Torsional levels of bromoacetyl chloride

Let φ be the Br–C–C–O dihedral angle of bromoacetyl chloride (SMILES O=C(Cl)CBr). In cm⁻¹, on 2π-periodic functions,

H = −(d/dφ)F(d/dφ) + V, F = 0.643 − 0.108 cos φ + 0.221 cos 2φ − 0.048 cos 3φ + 0.034 cos 4φ,
V = 490 − 239 cos φ + 103 cos 2φ − 301 cos 3φ − 65 cos 4φ + 12 cos 5φ.

V was fitted to MP2/def2-TZVP energies along a relaxed scan (rms error 8 cm⁻¹), and F to the inverse reduced moment of inertia; the rounded numbers define H. Let E₀ < E₁ < … be the levels whose states are even in φ. Bound the ground level E₀ and the spacings above it, and find what they prove about the shape of bromoacetyl chloride. All claims are about this model, not about experiment.

Bounds, including derived ones, the tabulated min U and any figure marked "at least", are rounded outwards (lower ones down, upper ones up). Percentages come from the printed numbers.

Between 0° and 180°, V peaks at 57° (661.9) and 180° (1056.0). The well at 0° has V = 0.000 and V″ = 3276.00, so its harmonic quantum is √(2·0.742000·3276.00) = 69.725 and its harmonic ground level 34.863. The well at 107° has V = 204.240 and V″ = 3062.61, so its harmonic quantum is √(2·0.466304·3062.61) = 53.444 and its harmonic ground level 230.962.

For any S(φ), Barta's inequality with exp S gives E₀ ≥ min U, where U = V − (FS′)′ − FS′². A cosine series S makes U a polynomial in cos φ, whose minimum is checked by Sturm's theorem.

S = 20.9 cos φ gives U ≈ 373.7 − 221.3 cos φ + 197.6 cos 2φ − 296.4 cos 3φ − 50.3 cos 4φ + 8.5 cos 5φ + 3.7 cos 6φ, with the minima 15.5 at 0° and 16.7 at 106°.

S = 23.9 cos φ + 5.47 cos 2φ gives a U with the minima 33.872 at 6° and 34.374 at 98°.

S = 11.35247 cos φ + 14.429 cos 2φ − 2.571 cos 3φ gives a U with the minima 34.0738 at 6°, 34.0812 at 57° and 34.1106 at 137°.

cosines in S | best min U found | distance to the upper bound 34.083708, relative to the zero-point energy 34.1 | time
1 | 15.5 | 54% | 70 ms
2 | 33.87 | 0.63% | 100 ms
3 | 34.0737 | 0.029% | 200 ms
4 | 34.08346 | 0.00073% | 300 ms

Excited levels need another argument. Keep cos mφ for m ≤ M. Within the omitted waves H ≥ 0.454m², and only the first 5 of them couple back, so a finite matrix bounds every level from below. That floor passes E₂ only from m ≈ √(230.9/0.454) = 22.6. The upper ends are Ritz values, and the results after this table use M = 40.

M | E₀ | E₂ | time
8 | [−68, 50] | [14, 309] | 9 ms
16 | [23, 35] | [84, 232] | 20 ms
24 | [34.08311, 34.08394] | [168, 231] | 20 ms
32 | [34.083707, 34.083708] | [230.925800, 230.925815] | 30 ms
40 | [34.083707, 34.083708] | [230.925811, 230.925812] | 40 ms

In this table Barta's bound with 4 cosines is passed at M = 32. The lowest harmonic level, 34.863, is too high by at least 0.77.

With E₁ in [166.6484, 166.6485], the spacing E₁ − E₀ is 132.56 to 132.57. The same truncation works in the other sector, where the bounds are subtracted before rounding. Among sin mφ, the lowest level is 67.454 to 67.455 above E₀. E₀ is about 627.8 below the lowest peak, at 57°.

Which levels belong to the well at 107°? A Ritz vector's residual, over the certified distance to the neighbouring levels, bounds the error in any probability (Davis–Kahan), here by 4×10⁻⁵. The weights from 57° to 180°, with its symmetric images, are:

level | energy | weight
E₀ | [34.083707, 34.083708] | ≤ 0.001
E₁ | [166.6484, 166.6485] | ≤ 0.001
E₂ | [230.925811, 230.925812] | ≥ 0.999

So E₂ is the first of these levels to lie mostly in that range, and it is below the well's rim, 661.9. That conformer of bromoacetyl chloride is 196.84 to 196.85 cm⁻¹ above the ground level. Against the well at 0°, the minima alone would say 204.24, and the harmonic levels 196.10.

Gaps and ratios use the printed bounds unless stated. Intermediate decimals and uncertified values are each rounded from full precision.